Random pinning in a harmonic square tube: the zero-point energy

Atoms of mass 1 on the infinite square tube (four legs, joined by a ring of rungs at every step) have one displacement x each. A site has 2 leg bonds and 2 rung bonds. A bond costs ½K(x_i − x_j)², with K = 1 (leg) and 1 (rung), and each site has a tether ½x². Independently, with probability 3/4, each tether is removed.
Bound the quantum ground-state energy per atom, e, with ħ = 1.

Bounds and ranges, including those in percent, are rounded outwards (lower ends down, upper ends up). Gaps and other percentages come from the printed bounds.

Let ξ = 1 or 0 be the factor on a tether's stiffness, so that ξ_k = ⟨ξᵏ⟩ = 1/4 for every k ≥ 1. With D the force-constant matrix in mass-weighted coordinates, e = ½ tr √D per atom. This is 1.091900 to 1.091901 if every ξ = 1, and 0.954812 to 0.954837 if every ξ = 0. It is jointly concave in the ξ's and, as a trace norm, jointly convex in their square roots. By Jensen's inequality, the uniform crystal with ξ = 1/4 gives e ≤ 0.9937, and that with ξ = 1/16 = ⟨√ξ⟩² gives e ≥ 0.9654. Raising one ξ lowers D^(−1/2), and with it the slope of e in any other, so e is also concave in the probability. Two pure domains thus give e ≥ 1/4 × 1.091900 + 3/4 × 0.954812 ≥ 0.9890.

At most μ₀ = 1 mode per atom can have ω > 0. The moments μ_k = tr Dᵏ per atom are sums over closed walks on the atoms. Staying has the weight (4 + ξ)/m, and stepping along a bond −K/m. Using one tether j times brings a factor ξ_j:
μ₁ = 4 + ξ₁ = 17/4
μ₂ = 20 + 8ξ₁ + ξ₂ = 89/4
μ₃ = 112 + 60ξ₁ + 12ξ₂ + ξ₃ = 521/4
μ₄ = 678 + 448ξ₁ + 112ξ₂ + 8ξ₁² + 16ξ₃ + ξ₄ = 3291/4

Now 2e sums ω over the modes, and μ_k sums ω²ᵏ. By Hölder's inequality, e ≤ ½√(μ₀μ₁) ≤ 1.0308 and e ≥ ½√(μ₁³/μ₂) ≥ 0.9287. Polynomials that are nonnegative for ω ≥ 0 and have no odd power beyond ω, summed over the modes, do better:
(ω − 1.5)²(ω − 2.5)²(ω² + 8ω + 19.75) = ω⁶ − 20.75ω⁴ + 238.1875ω² − 480ω + 277.734375 ≥ 0, so 960e ≤ 277.734375μ₀ + 238.1875μ₁ − 20.75μ₂ + μ₃, or e ≤ 0.9986.
ω(ω − 2)²(ω − 2.5)²(404ω³ + 3636ω² + 11821ω + 14580) = 404ω⁸ − 8682ω⁶ + 72845.25ω⁴ − 360575ω² + 364500ω ≥ 0, so 729000e ≥ 360575μ₁ − 72845.25μ₂ + 8682μ₃ − 404μ₄, or e ≥ 0.9740.

Such polynomials with n double roots need the moments up to μ_2n, and the best roots are Gauss nodes. The moments are exact, from an expansion in the fluctuations of ξ with the listed number of terms.
n | μ_2n/μ_(2n−1) | terms | e ≥ | e ≤ | gap/upper bound | seconds from n − 1 to n
2 | 6.32 | 21 | 0.9757 | 0.9986 | 2.3% | 0.003
3 | 6.96 | 63 | 0.9846 | 0.9938 | 0.93% | 0.004
4 | 7.37 | 178 | 0.9877 | 0.9922 | 0.45% | 0.006
5 | 7.64 | 483 | 0.98952 | 0.99164 | 0.21% | 0.007
6 | 7.82 | 1271 | 0.99035 | 0.99149 | 0.11% | 0.01
8 | 8.01 | 8240 | 0.99101 | 0.99137 | 0.036% | 0.08
10 | 8.11 | 50208 | 0.991221 | 0.991347 | 0.013% | 0.6
12 | 8.17 | 293179 | 0.991293 | 0.991340 | 0.0047% | 4
14 | 8.20 | 1658866 | 0.991318 | 0.991338 | 0.0020% | 19
15 | 8.22 | 3912133 | 0.991324 | 0.991337 | 0.0013% | 48
In all, 0.991324 ≤ e ≤ 0.991337.

The random mixture lies 0.224% to 0.228% above two pure domains. At other probabilities, with n = 14:
probability | μ₁ | μ₂ | e ≥ | e ≤ | excess over domains
0.1 | 4.9 | 28.1 | 1.078810 | 1.078811 | 0.057% to 0.058%
0.25 | 4.75 | 26.75 | 1.059036 | 1.059037 | 0.132% to 0.134%
0.5 | 4.5 | 24.5 | 1.025615 | 1.025617 | 0.219% to 0.221%
0.9 | 4.1 | 20.9 | 0.969884 | 0.970007 | 0.13% to 0.16%